Certified correlations of a spin-(1, ½, ½, 1) Heisenberg strip with four sites, one triangle and one pentagon per cell

Each cell n ∈ ℤ has spins aₙ, bₙ, cₙ and dₙ of lengths 1, ½, ½ and 1 (ħ = 1), and

H = Σₙ [aₙ·bₙ + bₙ·dₙ + aₙ·dₙ + cₙ·aₙ₊₁ + dₙ·cₙ₊₁ + cₙ·cₙ₊₁].

Bound the mean of O = dₙ·aₙ₊₁, averaged over n, in every ground state, and then other correlations.

Bounds, including those on probabilities, are rounded outwards (lower ones down, upper ones up). Widths and probabilities come from the printed bounds.

The spectrum of O runs from −2 to 1. A matrix-product state of bond dimension χ = 48 has energy at most U = −3.3049 per cell. A ground state of H is a trial state for H + tΣₙO, so if that operator's energy is at least L(t), then t⟨O⟩ ≥ L(t) − U.

For t = 1, that operator is the sum of the translates of

K = a₂·b₂ + b₂·d₂ + a₂·d₂ + 0.3 c₁·a₂ + 0.7 c₂·a₃ + d₁·c₂ + c₁·c₂ + 0.5 d₁·a₂ + 0.5 d₂·a₃.

The lowest sectors of K begin at −4.448 for total spin ½, −4.5135 for 3/2 and −3.731 for 5/2. So ⟨O⟩ ≥ (−4.514 + 3.3049)/1 ≥ −1.210.

For t = −1, take

K = a₂·b₂ + b₂·d₂ + a₂·d₂ + 0.5 c₁·a₂ + 0.5 c₂·a₃ + d₁·c₂ + c₁·c₂ − 0.7 d₁·a₂ − 0.3 d₂·a₃.

The lowest sectors of K begin at −3.890 for total spin ½, −4.0404 for 3/2 and −3.868 for 5/2. So ⟨O⟩ ≤ (−4.041 + 3.3049)/(−1) ≤ 0.737.

Averaged over translations, any state's density matrix on the consecutive sites c₁, d₁, a₂, b₂, c₂, d₂, a₃, b₃, c₃ (written c₁…c₃) has equal marginals on its first and last five spins. Minimizing the energy over all such matrices, at round values of t picked with hindsight from the optimization below, gives:

t | L(t) | ⟨O⟩
−1 | −3.802 | ≤ 0.498
−0.5 | −3.538 | ≤ 0.467
−0.2 | −3.4739 | ≤ 0.845
0.2 | −3.4821 | ≥ −0.886
0.5 | −3.585 | ≥ −0.561
1 | −4.100 | ≥ −0.796

With t optimized for each side, and shown rounded, the interval closes as follows. Each row rests on separate certificates, which are not printed. Widths are fractions of the operator's spectral range.

best cluster tried of each length, by L(0) | L(0) | best t (lower, upper) | ⟨O⟩ | width | time
c₁…d₂ | −4.041 | 1.0, −1.86 | −1.234 to 0.835 | 69% | 0.1 s
c₁…a₃ | −3.607 | 0.8144, −1.037 | −0.941 to 0.708 | 55% | 0.2 s
c₁…b₃ | −3.580 | 0.655, −1.01 | −0.830 to 0.666 | 50% | 0.4 s
c₁…c₃ | −3.465 | 0.4775, −0.64 | −0.559 to 0.448 | 34% | 1 s

Without any U, c₁…c₃ allows −2 to 1; with U = −2.165 (χ = 1), −1.795 to 1; with U = −2.673 (χ = 2), −1.425 to 0.957; with U = −3.067 (χ = 4), −0.964 to 0.733; with U = −3.272 (χ = 8), −0.626 to 0.497.

The same method bounds other means. The last two columns, from the density matrix that gives L(0) and from the trial state, are uncertified.

operator | spectral range | proved on c₁…c₃ | width | at L(0) | trial state
aₙ·bₙ | 1.5 | −1 to 0.497 | 99.8% | −0.334 | −0.837
bₙ·dₙ | 1.5 | −1 to 0.5 | 100% | −0.198 | 0.176
aₙ·dₙ | 3 | −1.742 to −0.788 | 32% | −1.406 | −1.243
cₙ·aₙ₊₁ | 1.5 | −0.981 to −0.258 | 48% | −0.704 | −0.493
dₙ·cₙ₊₁ | 1.5 | −0.973 to −0.241 | 49% | −0.711 | −0.790
cₙ·cₙ₊₁ | 1 | −0.325 to 0.075 | 40% | −0.112 | −0.118
bₙ·cₙ | 1 | −0.358 to 0.219 | 58% | −0.075 | −0.069
cₙ·dₙ | 1.5 | −0.237 to 0.313 | 37% | 0.066 | 0.104
dₙ·aₙ₊₁ | 3 | −0.559 to 0.448 | 34% | −0.016 | −0.042

These averages over n have consequences. The spins aₙ and bₙ add up to ½ with mean probability 0.2 to 100.0%. The spins bₙ and dₙ add up to ½ with mean probability 0.0 to 100.0%. The spins cₙ and aₙ₊₁ add up to ½ with mean probability 50.5 to 98.8%. The spins dₙ and cₙ₊₁ add up to ½ with mean probability 49.4 to 98.2%. The signs of ⟨aₙ·bₙ⟩, ⟨bₙ·dₙ⟩, ⟨cₙ·cₙ₊₁⟩, ⟨bₙ·cₙ⟩, ⟨cₙ·dₙ⟩ and ⟨dₙ·aₙ₊₁⟩ stay open.